A contact force in a quadratic-plus-quartic potential

(a) A particle on the line has H = −d²/dx² − 2δ(x) + V with V = x⁴/2 + 9x² (ħ²/2m = 1). Enclose its lowest energy E₀.
(b) As in (a), with V = 4x⁴ + 9x².

Bounds are rounded outwards (lower ones down, upper ones up). Gaps and percentages come from the rounded numbers as printed.

(a) The ground state is even, so work on x > 0. The energy is ∫(ψ′² + Vψ²) − ψ(0)². Completing the square with any W gives ∫((ψ′ + Wψ)² + Uψ²), with U = V + W′ − W², plus a boundary term. The boundary term is (W(0) − 1)ψ(0)², so W(0) = 1 gives E₀ ≥ inf U.

For W = 1, U = x⁴/2 + 9x² − 1, and
  U + 1 = x⁴/2 + 9x² ≥ 0
so E₀ ≥ −1.

With W = 1 + ax, inf U is largest near a = 1.83. For W = 1 + 2x, U = x⁴/2 + 9x² + 2 − (4x² + 4x + 1), and
  U − 1/5 = x⁴/2 + 5x² − 4x + 4/5 = 5(x − 2/5)² + x⁴/2 ≥ 0
so E₀ ≥ 1/5 = 0.2.

With W = 1 + ax + bx², inf U is largest near a = 1.75 and b = 0.542. For W = 1 + 7x/4 + x²/2, U = x⁴/2 + 9x² + x + 7/4 − (x⁴/4 + 7x³/4 + 65x²/16 + 7x/2 + 1), and
  U − 79/200 = x⁴/4 − 7x³/4 + 79x²/16 − 5x/2 + 71/200 = (1/4)(x² − 7x/2 + 1)² + (11/8)(x − 3/11)² + 3/1100 ≥ 0
so E₀ ≥ 79/200 = 0.395.

Upper bound. In this form of the energy a trial state needs no condition at 0. Take ψ = (1 + 3x)φ with φ = e^(−7x/2), so that ψ′/φ = −21x/2 − 1/2. Averaging over the normalized φ², ⟨xⁿ⁺¹⟩/⟨xⁿ⟩ = (n + 1)/7, so ⟨x⟩ = 1/7, ⟨x²⟩ = 2/49, ⟨x³⟩ = 6/343, ⟨x⁴⟩ = 24/2401, ⟨x⁵⟩ = 120/16807 and ⟨x⁶⟩ = 720/117649. Then
  norm = ⟨9x² + 6x + 1⟩ = 18/49 + 6/7 + 1 = 109/49
  kinetic = ⟨441x²/4 + 21x/2 + 1/4⟩ = 9/2 + 3/2 + 1/4 = 25/4
  potential = ⟨9x⁶/2 + 3x⁵ + 163x⁴/2 + 54x³ + 9x²⟩ = 3240/117649 + 360/16807 + 1956/2401 + 324/343 + 18/49 = 255954/117649
Also ψ(0)²/∫φ² = 7, so E₀ ≤ (25/4 + 255954/117649 − 7)/(109/49) < 0.641.

So 0.395 ≤ E₀ ≤ 0.641, a gap of 16% of the height above the sum of min V and the bare contact level (1.56). Numerically (uncertified) E₀ ≈ 0.5608. On the same scale the lower bounds −1.000, 0.200 and 0.395 miss it by 100%, 23% and 11%, and the upper by 5.1%.

(b) The boundary term is (W(0) − 1)ψ(0)², so W(0) = 1 gives E₀ ≥ inf U.

For W = 1, U = 4x⁴ + 9x² − 1, and
  U + 1 = 4x⁴ + 9x² ≥ 0
so E₀ ≥ −1.

With W = 1 + ax, inf U is largest near a = 1.91. For W = 1 + 2x, U = 4x⁴ + 9x² + 2 − (4x² + 4x + 1), and
  U − 4/15 = 4x⁴ + 5x² − 4x + 11/15 = 4(x² − 1/8)² + 6(x − 1/3)² + 1/240 ≥ 0
so E₀ ≥ 4/15 > 0.26.

Upper bound. Take ψ = (1 + 8x/3)φ with φ = e^(−10x/3), so that ψ′/φ = −80x/9 − 2/3. Averaging over the normalized φ², ⟨xⁿ⁺¹⟩/⟨xⁿ⟩ = 3(n + 1)/20, so ⟨x⟩ = 3/20, ⟨x²⟩ = 9/200, ⟨x³⟩ = 81/4000, ⟨x⁴⟩ = 243/20000, ⟨x⁵⟩ = 729/80000 and ⟨x⁶⟩ = 6561/800000. Then
  norm = ⟨64x²/9 + 16x/3 + 1⟩ = 8/25 + 4/5 + 1 = 53/25
  kinetic = ⟨6400x²/81 + 320x/27 + 4/9⟩ = 32/9 + 16/9 + 4/9 = 52/9
  potential = ⟨256x⁶/9 + 64x⁵/3 + 68x⁴ + 48x³ + 9x²⟩ = 729/3125 + 243/1250 + 4131/5000 + 243/250 + 81/200 = 16443/6250
Also ψ(0)²/∫φ² = 20/3, so E₀ ≤ (52/9 + 16443/6250 − 20/3)/(53/25) < 0.83.

So 0.26 ≤ E₀ ≤ 0.83, a gap of 34% of the height above the sum of min V and the bare contact level (1.70). Numerically (uncertified) E₀ ≈ 0.700. On the same scale the lower bounds −1.00 and 0.26 miss it by 100% and 26%, and the upper by 7.6%.